Spin conditions in density-matrix bounds: OF, (9e, 6o)

The bond length is set to 1.32 Å. H is the Coulomb Hamiltonian of 9 electrons in the 6 natural orbitals of a ²B₂ CASSCF/cc-pVDZ solution, with 4 inner orbitals (4 a₁) kept full. This finite model is defined by its integrals in double precision, and its lower bounds say nothing about the continuum.

Orbitals (C2v labels; main atomic weights):
1 (b₁): π; F 2p 77%, O 2p 23%
2 (b₁): π*; O 2p 77%, F 2p 23%
3 (b₂): F 2pπ
4 (a₁): σ; F 2p 58%, O 2p 41%
5 (b₂): O 2pπ
6 (a₁): σ*; O 2p 52%, F 2p 35%

The determinant Φ with occupations |222210⟩ and unpaired spins up lies at −174.1244 hartree. E is H's lowest doublet eigenvalue, in millihartree (mEh) from there, and −E will be called the correlation energy. How much does each way of imposing the spin tighten the lower bound, and can the bounds order the doublet and the quartet of this H?

Energy bounds are rounded outwards (lower ones down, upper ones up). The gaps and percentages that follow come from the printed numbers, and are rounded up where marked ≤.

⟨H⟩ is linear in the one- and two-electron density matrices (the moments), so its minimum under conditions that every state obeys is a lower bound, here certified in interval arithmetic. The minimizing moments are called the optimum. With annihilators a, occupations n = a†a and their total N, ⟨B†B⟩ ≥ 0 for any linear combination B of monomials aa (D), a†a† (Q) or a†a (G). For aaa (T1) or a†aa (T2), the three-electron terms cancel in ⟨B†B + BB†⟩ ≥ 0. T2′ is ⟨B†B + CC†⟩ ≥ 0, where C is of type a†aa and B adds single annihilators to it.

Full CI (18 ²B₂ functions) gives a state Ψ with the leading weights |222210⟩ 0.957, |222012⟩ 0.024, |221121⟩ 0.014, |222111⟩ 0.0016, |221022⟩ 0.0013, |202212⟩ 0.0011 and occupations 2.000, 1.998, 1.984, 1.934, 1.015, 0.070. Ψ proves E ≤ −65.847 and is numerically exact, so a lower bound's gap to that is its own slack. The lowest quartet (⁴A₂, led by |212211⟩ 0.922, |211221⟩ 0.023) is at most 170.074.

With only ⟨X(N − 9)⟩ = 0, for X = 1 or a†a, every spin is admitted. ⟨X(S_z − 1/2)⟩ = 0 admits every S ≥ 1/2. ⟨S²⟩ = 3/4 can also be put on spin-averaged moments. One can also fix ⟨S²⟩ together with any S_z of the doublet. In the top component, S_z = 1/2, which is Ψ's and has 5 ↑ and 4 ↓ electrons, ⟨S₋S₊⟩ = 3/4 − 1/2×3/2 = 0, so ⟨XS₊⟩ = 0 as well.

Lower bounds on E, with gaps over the correlation energy:
imposed | moments | DQG | DQG+T1 | DQG+T1+T2′ | seconds | ⟨S²⟩ at DQG
no spin | 120 | −70.24 (6.7%) | −68.63 (4.2%) | −66.094 (0.38%) | 0.1/0.2/0.7 | 0.74
S², averaged | 120 | −69.93 (6.2%) | −68.50 (4.0%) | −66.085 (0.36%) | 0.1/0.2/0.6 | 0.75
S_z = 1/2 alone | 276 | −67.078 (1.9%) | −66.811 (1.5%) | −65.848 (≤ 0.0016%) | 0.3/0.5/2.6 | 0.75
S², S_z = 1/2, S₊ | 276 | −67.031 (1.8%) | −66.791 (1.4%) | −65.848 (≤ 0.0016%) | 0.3/0.5/2.3 | 0.75

The top component closes 71% of the averaged DQG gap. In a true doublet, the projection theorem gives that component's n↑, n↓ = n/2 ± 2/3 ⟨s·S⟩ for an orbital with occupation n and spin s. At the DQG optima (uncertified):
orbital | n↑, n↓ in Ψ | top component | averaged n | averaged ⟨s·S⟩ | implied n↑, n↓
1 | 1.000, 1.000 | 1.000, 0.998 | 1.997 | 0.002 | 1.000, 0.997
2 | 0.999, 0.999 | 0.998, 0.964 | 1.930 | 0.050 | 0.998, 0.932
3 | 0.999, 0.985 | 0.999, 0.984 | 1.983 | 0.009 | 0.998, 0.986
4 | 0.966, 0.968 | 0.965, 0.967 | 1.929 | 0.006 | 0.969, 0.961
5 | 0.999, 0.016 | 0.999, 0.054 | 1.085 | 0.689 | 1.002, 0.083
6 | 0.037, 0.033 | 0.039, 0.034 | 0.077 | −0.004 | 0.036, 0.041
No doublet has n₅↑ = 1.002.

Even in the top component, the DQG optimum violates T1, for example on orbitals 2 [π*], 4 [σ] and 6 [σ*]. Take B₁ = a₄↓a₂↓a₂↑ and B₂ = a₆↓a₆↑a₄↓ (braces are anticommutators).
rounded mean of | Ψ | DQG
{B₁†, B₁} = n₂↑n₂↓n₄↓ + (1−n₂↑)(1−n₂↓)(1−n₄↓) = 1 − n₂↑ − n₂↓ − n₄↓ + n₂↑n₂↓ + n₂↑n₄↓ + n₂↓n₄↓ | 0.96643 | 0.93221
{B₂†, B₂} = n₄↓n₆↑n₆↓ + (1−n₄↓)(1−n₆↑)(1−n₆↓) | 0.00164 | 0.00127
{B₁†, B₂} = [n₄↓ + (1−n₄↓)]a†₂↑a†₂↓a₆↓a₆↑ = a†₂↑a†₂↓a₆↓a₆↑ | −0.03170 | −0.03687
In the last column the cross term's size exceeds the Cauchy–Schwarz limit √(0.93221×0.00127) = 0.03441. For B = B₁ + 21B₂, ⟨B†B + BB†⟩ = 0.93221 + 441×0.00127 − 42×0.03687 = −0.05626, against 0.35827 in Ψ. Alone, this 2×2 block gives E ≥ −67.027, closing 0.3% of the gap.

There too, the DQG optimum violates T2, for example on orbitals 4 [σ], 5 [O 2pπ] and 6 [σ*]. Take B₁ = a†₅↑a₆↓a₅↓ and B₂ = a†₆↑a₆↓a₄↓.
rounded mean of | Ψ | DQG
{B₁†, B₁} = (1−n₅↑)n₅↓n₆↓ + n₅↑(1−n₅↓)(1−n₆↓) = n₅↑ − n₅↑n₅↓ − n₅↑n₆↓ + n₅↓n₆↓ | 0.9578 | 0.9223
{B₂†, B₂} = n₄↓(1−n₆↑)n₆↓ + (1−n₄↓)n₆↑(1−n₆↓) | 0.0012 | 0.0003
{B₁†, B₂} = −[n₆↓ + (1−n₆↓)]a†₅↓a†₆↑a₅↑a₄↓ = −a†₅↓a†₆↑a₅↑a₄↓ | 0.0312 | 0.0294
In the last column the cross term's size exceeds the Cauchy–Schwarz limit √(0.9223×0.0003) = 0.0166. For B = B₁ − 21B₂, ⟨B†B + BB†⟩ = 0.9223 + 441×0.0003 − 42×0.0294 = −0.1802, against 0.1766 in Ψ. Alone, this 2×2 block gives E ≥ −66.949, closing 6.9% of the gap.

With averaged moments, the DQG optimum violates T1, for example on orbitals 4 [σ], 5 [O 2pπ] and 6 [σ*]. Take B₁ = a₆↑a₅↑a₄↓ and B₂ = a₆↑a₅↓a₄↑.
rounded mean of | averaged Ψ | DQG
{B₁†, B₁} = n₄↓n₅↑n₆↑ + (1−n₄↓)(1−n₅↑)(1−n₆↑) = 1 − n₄↓ − n₅↑ − n₆↑ + n₄↓n₅↑ + n₄↓n₆↑ + n₅↑n₆↑ | 0.0081 | 0.0048
{B₂†, B₂} = n₄↑n₅↓n₆↑ + (1−n₄↑)(1−n₅↓)(1−n₆↑) | 0.0020 | 0.0014
{B₁†, B₂} = [n₆↑ + (1−n₆↑)]a†₄↓a†₅↑a₅↓a₄↑ = a†₄↓a†₅↑a₅↓a₄↑ | −0.0006 | 0.0047
In the last column the cross term's size exceeds the Cauchy–Schwarz limit √(0.0048×0.0014) = 0.0026. For B = B₁ − B₂, ⟨B†B + BB†⟩ = 0.0048 + 0.0014 − 2×0.0047 = −0.0032, against 0.0113 in the averaged Ψ.

The quartet is bounded with averaged moments and ⟨S²⟩ = 15/4. With the top component's bounds and the two trial energies, that encloses its height above the doublet.
conditions | quartet ≥ | at least | at most
DQG | 169.272 | 169.272 − (−65.847) = 235.119 | 170.074 − (−67.031) = 237.105
DQG+T1 | 169.272 | 169.272 − (−65.847) = 235.119 | 170.074 − (−66.791) = 236.865
DQG+T1+T2′ | 170.027 | 170.027 − (−65.847) = 235.874 | 170.074 − (−65.848) = 235.922
DQG proves that the doublet is the lower of the two in these orbitals, and the last rung pins the splitting to a width of 0.048, or 0.020% of the trial energies' difference.